Anharmonic zero-point energy of HTeCl

In dimensionless normal coordinates q ∈ ℝ³, without rotational and Coriolis terms, model HTeCl by H = Σωᵢ(pᵢ² + qᵢ²)/2 + V₃ + V₄ + 0.8Σqᵢ⁶, with pᵢ = −i∂ᵢ. In cm⁻¹, ω₁ = 2099 (Te–H stretch), ω₂ = 652 (bend) and ω₃ = 361 (Te–Cl stretch), and

V₃ = −203q₁³ + 197q₁q₂² − 39q₁q₂q₃ − 16q₂³ − 17q₂²q₃ − 15q₃³,
V₄ = 25q₁⁴ − 87q₁²q₂² − 0.99q₁²q₃² + 10q₂⁴ + 2.2q₂²q₃² + 0.92q₃⁴.

These are the leading terms, rounded, of a fit to B3LYP/def2-TZVPP gradients, and the sextic wall is added by hand. Bound the lowest eigenvalue E. All claims are about this model, not about experiment.

Bounds, including any figure marked "at least", are rounded outwards (lower ones down, upper ones up), and the threshold for t is rounded up. Widths and percentages come from the printed numbers.

The wall is needed. Without it, the potential along q = t(1, 1, 0) is 1375.5t² − 22t³ − 52t⁴, negative beyond t = 4.94, so a wave packet moved out there has arbitrarily low energy.

The harmonic ground state has energy 1556, plus ¾(25 + 10 + 0.92) + ¼(−87 − 0.99 + 2.2) = 5.4925 from V₄ and 4.5 from the wall. So E ≤ 1565.9925. At second order, V₃'s mean slopes lower this by 206²/4198 + 24²/1304 + 31²/722 = 11.88, and its three-quantum states by 8.12 (4.91 from q₁³). The result, 1545.99, is no bound.

For polynomials Wᵢ(q), ‖(∂ᵢ + Wᵢ)ψ‖² ≥ 0 says that pᵢ² ≥ ∂ᵢWᵢ − Wᵢ². So E ≥ L if the potential plus Σωᵢ(∂ᵢWᵢ − Wᵢ²)/2 − L is a sum of squares. A semidefinite program finds W and a Gram matrix of size 20, which are then made exact and checked. The slack is the distance from L to the best upper bound, 1546.73, relative to the 19.3 by which the harmonic state lies above that.

terms in Wᵢ | coefficients | L | slack | time
linear | 12 | 1058.1 | 2530% | 100 ms
linear, and qᵢ², qᵢ³ | 18 | 1371.0 | 911% | 90 ms
any quadratic (without qᵢ³) | 30 | 1288.2 | 1340% | 100 ms
cubic in qᵢ and one other mode | 48 | 1534.0 | 66% | 100 ms
any cubic | 60 | 1543.6 | 16% | 200 ms

Ritz's method gives E ≤ 1554.34 with up to 2 quanta (10 states), 1546.83 with up to 4 quanta (35 states), 1546.75 with up to 6 quanta (84 states) and 1546.73 with up to 14 quanta (680 states).

The last certificate's largest terms are

W₁ ≈ 0.996q₁ − 0.095q₁² − 0.075 + 0.051q₂² − 0.024q₁q₂²
W₂ ≈ 0.993q₂ + 0.135q₁q₂ − 0.053q₁²q₂ − 0.026 − 0.023q₂²
W₃ ≈ 1.006q₃ − 0.059 − 0.04q₃² − 0.014q₂ − 0.011q₂²

To first order, −203q₁³ calls for 3·(−203)/6297 = −0.097 as the coefficient of q₁² in W₁; the optimum has −0.095. The dual program is a relaxation: it minimizes the energy over moments of q that obey just these inequalities. The next table gives the fall in L when one Wᵢ alone is kept linear, and uncertified moments for linear W / cubic W / the best Ritz state.

mode | loss | ⟨q⟩ | ⟨q²⟩ | ⟨q⁴⟩
1 (2099) | 220 | −0.058 / 0.098 / 0.096 | 0.715 / 0.528 / 0.523 | 9.41 / 0.79 / 0.84
2 (652) | 9.9 | 0.085 / 0.038 / 0.037 | 1.100 / 0.508 / 0.505 | 21.58 / 0.80 / 0.76
3 (361) | 7.3 | 0.010 / 0.082 / 0.079 | 0.528 / 0.502 / 0.497 | 2.50 / 0.76 / 0.73

Of the first row's slack, the second row (one-mode terms) removes 64%, and the fourth (those and pairs of modes) 97%. For this model of HTeCl, 1543.6 ≤ E ≤ 1546.73, a width of 0.20% of E. The harmonic value 1556 is too high by at least 9.2, and the second-order one is not excluded. With the wall raised from 0.8, the same methods give [1549.6, 1555.8] (width 6.2) at 2.4 and [1567, 1583] (width 16) at 8.

Gaps and ratios use the printed bounds unless stated. Intermediate decimals and uncertified values are each rounded from full precision. The final lower bound is the row 'any cubic', and needs its whole certificate, not just the terms printed.